7 repelling beads joined by 11 springs

Classical beads a to g move in three dimensions. Each of the springs ab, ag, bc, bf, bg, cd, cf, cg, de, ef, fg has the energy r²/2, and each of the 21 pairs of beads adds 1/r², r being their distance. Springs can cross. Enclose the lowest energy E₀.

Bounds are rounded outwards (lower ones down, upper ones up), the best c down, and energies in other dimensions up. Gaps come from the printed bounds.

For any w > 0, 1/r² ≥ m(w) − wr²/2 with m = √(2w), and equality at w = 2/r⁴. Giving each pair a weight w leaves Σ m(w) plus a quadratic form in the positions, with the matrix Ω = L − L(w), where L is the springs' graph Laplacian and L(w) that of the weights. So Ω ⪰ 0 proves E₀ ≥ Σ m(w).

Equal weights. The degrees are 2, 4, 4, 2, 2, 4, 4, and det(λ − L) = λ(λ − 1)(λ − 5)(λ² − 8λ + 14)². Its lowest nonzero root, 1, must cover the eigenvalue 7w of L(w), so w = 0.1428 (rounded down) and E₀ ≥ 11.22.

Paths. There are 11, 8, 2 pairs at graph distances D = 1, 2, 3. Try w = c/D⁴. By Cauchy–Schwarz a pair's r² is at most D times the sum of r² along a shortest path, so it loads each spring there by c/D³, shared equally among such paths. The loads, divided by c, are
cd ef: 1 + 3/8 + 1/27 = 1.412
bc bf cg fg: 1 + (3/2)/8 + (1/2)/27 = 1.206
ab ag: 1 + 1/8 + 1/27 = 1.162
cf de: 1 + 1/8 = 1.125
bg: 1
Loads up to 1 keep Ω ⪰ 0, so c ≈ 0.7082. The unrounded c gives m ≈ 1.1901, 0.2975, 0.1322 and E₀ ≥ 15.73. Testing Ω directly allows c = 0.7893, for 16.61.

Free weights. E is convex in the Gram matrix of the beads, so its minimum in 6 dimensions is easy to find, and its unrounded distances give the best w, here rounded down.
pairs | D | r | w | m
ab ag | 1 | 1.258 | 0.797 | 1.262537
bc bf cg fg | 1 | 1.275 | 0.757 | 1.230447
bg | 1 | 1.116 | 1.29 | 1.606238
cd ef | 1 | 1.350 | 0.602 | 1.097269
cf | 1 | 1.189 | 0.999 | 1.413506
de | 1 | 1.266 | 0.777 | 1.246595
ac af | 2 | 2.190 | 0.0868 | 0.416653
bd be dg eg | 2 | 2.477 | 0.053 | 0.325576
ce df | 2 | 1.824 | 0.18 | 0.600000
ad ae | 3 | 3.515 | 0.0131 | 0.161864
Ω has the diagonal 0.206, 0.293, 0.618, 0.322, 0.322, 0.618, 0.293, and exact elimination finds only the positive pivots 0.206, 0.09, 0.315, 0.004, 0.007, 0.003. So E₀ ≥ 17.5670. Weights of 14 digits (<0.01 s) give 17.574704, and with the best of 150 descents in 3D,
17.574704 ≤ E₀ ≤ 17.574705.

Relative to the upper bound, the gap is 36% with equal weights, 10% with paths, 5.5% with the best c and under 0.0001% with free weights. The relaxed optimum spans 3 dimensions (numerically), with Σx² = 9.74, 1.51, 0.622 along its principal axes. The best energies found in 1D (22.8330) and in 2D (17.9053) obey the same bound.